Three spinless fermions on a ring with a lattice of three wells

Three spinless fermions (ħ = m = 1) move in the continuum on a ring of circumference 6, with −3 ≤ x ≤ 3, in the potential v(x) = −0.5 cos(πx). They have the softened dipolar repulsion w(r) = 0.5/(r² + 0.5625)^(3/2) along the chord r = (6/π)|sin(πΔx/6)|. E is the lowest level without flux. What does a flux Φ of half a quantum do?

Bounds, including those on w and one-particle levels, are rounded outwards (lower ones down, upper ones up). Gaps come from the printed numbers.

The lowest one-particle levels are:
Φ | orbital | free wavenumber | energy to first order in v | certified at least
0 | 1 | 0 | 0 + 0 | −0.026
0 | 2, 3 | ±(1/3)π | 0.548 + 0 ± 0 | 0.503, 0.503
0 | 4, 5 | ±(2/3)π | 2.193 + 0 ± 0 | 2.224, 2.224
½ | 1, 2 | ±(1/6)π | 0.137 + 0 ± 0 | 0.108, 0.108
½ | 3, 4 | ±(1/2)π | 1.234 + 0 ± 0.250 | 0.977, 1.477
Dropping w gives E ≥ −0.026 + 0.503 + 0.503 = 0.980, and w ≥ w(6/π) ≥ 0.057 for each of three pairs raises that to 1.151.

A preliminary trial state gives E ≤ 1.39. Bazley's inequality w ≥ P[P(w + c)⁻¹P]⁻¹P − c holds for any projection P and shift c > 0. If P keeps the orbital products with energy under the cutoff 1.39 + 3c, all others stay at or above 1.39, and a finite matrix gives the bound. Projected singly, the pairs in the orbitals (1,2,3), even or odd under exchange, would trade means for harmonic means:
pair | number | ⟨w⟩ | 1/⟨1/(w + 0.3)⟩ − 0.3
(1,2) odd | 1 | 0.314 − 0.203 ≈ 0.111 | 0.096
(1,3) odd | 1 | 0.314 − 0.203 ≈ 0.111 | 0.096
(2,3) odd | 1 | 0.252 − 0.063 ≈ 0.189 | 0.155
First order is about 0.980 + 0.111 + 0.111 + 0.189 ≈ 1.391. The cutoff 2.29 keeps one state and gives 1.329.

Rayleigh–Ritz gives upper bounds, and gaps are relative to w's effect, 0.406.
c | cutoff | states | lower | upper | gap | time
0.3 | 2.29 | 1 | 1.329 | 1.393 | 16% | 30 ms
0.5 | 2.89 | 5 | 1.345 | 1.393 | 12% | 20 ms
1.5 | 5.89 | 14 | 1.3805 | 1.3877 | 1.8% | 30 ms
3 | 10.39 | 37 | 1.3850 | 1.3861 | 0.27% | 30 ms
7 | 22.39 | 132 | 1.38576 | 1.38590 | 0.034% | 40 ms
15 | 46.39 | 448 | 1.3858522 | 1.3858564 | 0.0010% | 0.10 s
At the fixed cutoff 22.39, c = 0.35 gives 1.384790, c = 3.5 gives 1.385661, c = 7 gives 1.385767 and c = 7.7 gives only the omitted states' 22.39 − 3 × 7.7 = −0.71. Altogether 1.3858522 ≤ E ≤ 1.3858564.

The same method encloses the other state.
state | bound without w | main orbitals and weight | lower | upper | minus E
lowest level at Φ = ½ | 1.193 | degenerate | 1.5862317 | 1.5862353 | [0.2003753, 0.2003831]
The flux raises the ground state by between 0.2003753 and 0.2003831.

Other repulsions give:
w | ground state at Φ = 0 | at Φ = ½ | shift
0.05/(r² + 0.5625)^(3/2) | [1.02310, 1.02311] | [1.23468, 1.23469] | [0.21157, 0.21159]
0.125/(r² + 0.5625)^(3/2) | [1.08434, 1.08435] | [1.29392, 1.29393] | [0.20957, 0.20959]
0.25/(r² + 0.5625)^(3/2) | [1.18569, 1.18570] | [1.39206, 1.39207] | [0.20636, 0.20638]
0.75/(r² + 0.5625)^(3/2) | [1.58287, 1.58289] | [1.77780, 1.77781] | [0.19491, 0.19494]